The terms of spin 1/2 of d⁷ with a reversed quadrupole force: a test of Hund's first rule by pair counting

Seven electrons occupy the 10 states of one l = 2 shell, without spin–orbit coupling. They interact with the Slater–Condon parameters F₂ = −2 and F₄ = 1 (F₂ = F²/49, F₄ = F⁴/441, and F⁰ is dropped). Bound E, the lowest of the six terms of spin 1/2, and compare it with the term that Hund's rules pick.

After allowing for any numerical error, bounds are rounded outwards (lower ones down, upper ones up). Gaps and percentages come from the printed numbers.

H = Σ V_λ n_λ, where n_λ counts the pairs of orbital angular momentum λ, and the V_λ for λ = 0, 1, … are
¹S: 14 F₂ + 126 F₄ = 98
³P: 7 F₂ − 84 F₄ = −98
¹D: −3 F₂ + 36 F₄ = 42
³F: −8 F₂ − 9 F₄ = 7
¹G: 4 F₂ + F₄ = −7
Hund's term ⁴F occurs once and contains the determinant with m = 2, …, −2 up and m = 2, 1 down. That has n₀ = 2/5, n₁ = 21/5, n₂ = 2, n₃ = 54/5 and n₄ = 18/5, so E(⁴F) = −238. Likewise m = 2, 1, 0, −1 up and m = 2, 1, 0 down is a ²H state with n₀ = 2/5, n₁ = 18/5, n₂ = 2, n₃ = 99/10 and n₄ = 51/10, so E ≤ −196.0.

Minimizing ⟨H⟩ over mean n_λ ≥ 0, under conditions that every state obeys, bounds E from below. Of the 21 pairs, spin 1/2 makes Y = n₁ + n₃ = S(S + 1)/2 + 3·7·5/8 = 27/2 triplets. So E ≥ −1375.5, at n₁ = 27/2 and n₄ = 15/2. The squares of the charge and spin multipoles of rank k ≤ 4 can't be negative: G_k = 7 + 2 Σ R_k n_λ ≥ 0 and G′_k = 21 + 2 (Σ_(λ odd) − 3 Σ_(λ even)) R_k n_λ ≥ 0, with the 6j symbol R_k = 5(−1)^λ{2 2 λ; 2 2 k}. The three holes form pairs too. In a channel of w = 2λ + 1 (singlet) or 3(2λ + 1) (triplet) states, reordering the operators counts h_λ = n_λ + w(1 − 2·7/10) ≥ 0 of them, so n₀ ≥ 2/5, n₁ ≥ 18/5, n₂ ≥ 2, n₃ ≥ 42/5 and n₄ ≥ 18/5. With v particles unpaired (the seniority), the quasi-spin Casimir gives n₀ = (7 − v)(5 − v)/20. The levels divide into 1 with v = 1 and 5 with v = 3, so n₀ ≤ 6/5.

Each step imposes the violated condition that raises the bound most. Only the closest runners-up are named.
1. Imposing n₃ ≥ 42/5 gives E ≥ −493.5, at n₁ = 51/10, n₃ = 42/5 and n₄ = 15/2. In its place, G₄ (which was −11) would give −799.7, G₁ (which was −5.5) would give −1029.0 and G′₁ (which was −32) would give −1155.0.
2. G′₁ = 21 + (18 n₀ − 5 n₁ + 9 n₂ − 12 n₄)/3 is −17.5 there. Imposing G′₁ ≥ 0 gives E ≥ −371.0, at n₁ = 51/10, n₂ = 5/2, n₃ = 42/5 and n₄ = 5. In its place, n₂ ≥ 2 would give −395.5, G₄ (which was −0.88) would give −446.9 and n₀ ≥ 2/5 would give −451.5.
3. Imposing n₀ ≥ 2/5 gives E ≥ −357.0, at n₀ = 2/5, n₁ = 51/10, n₂ = 27/14, n₃ = 42/5 and n₄ = 181/35.
4. Imposing n₂ ≥ 2 gives E ≥ −353.5, at n₀ = 2/5, n₁ = 51/10, n₂ = 2, n₃ = 42/5 and n₄ = 51/10.
Now all 14 hold. The linear program's multipliers give a certificate, in which no term after the first is negative in this sector. Using Σ n_λ = 21,
H = −353.5 + 105 h₃ + 105 h₀ + 49 h₂ − 91 (Y − 27/2) ≥ −353.5.

The best S = 1/2 vector in 8 determinants, with n_λ ≈ 0.60, 5.10, 2.36, 8.40, 4.54, gives E ≤ −314.3. Its excess of 39.2 over −353.5 comes from the certificate's terms (multiplier times value in the unrounded state), led by 105·0.199 for h₀ (53%) and 49·0.362 for h₂ (45%). The linear program (1 ms) leaves a gap of 51% of 76.3, that vector's distance to ⁴F. For O cubic in the fermion operators, O†O + OO† ≥ 0 has no three-body part. These T1 and T2 conditions (50 ms) raise the bound to −340.4 (gap 34%).
So −102.4 ≤ E − E(⁴F) ≤ −76.3, with the lower bound from the run with T1 and T2, whose own certificate isn't printed. The trial state proves that ⁴F isn't the ground term.

Lower and upper bounds on the lowest term of each spin, measured from ⁴F:
S | how many | linear program | + T1, T2 | at most
3/2 | 2 | −126.0 | −120.1 | −104.9
1/2 | 6 | −115.5 | −102.4 | −76.3
The ground state has S = 3/2, and a change of spin costs at least 2.5.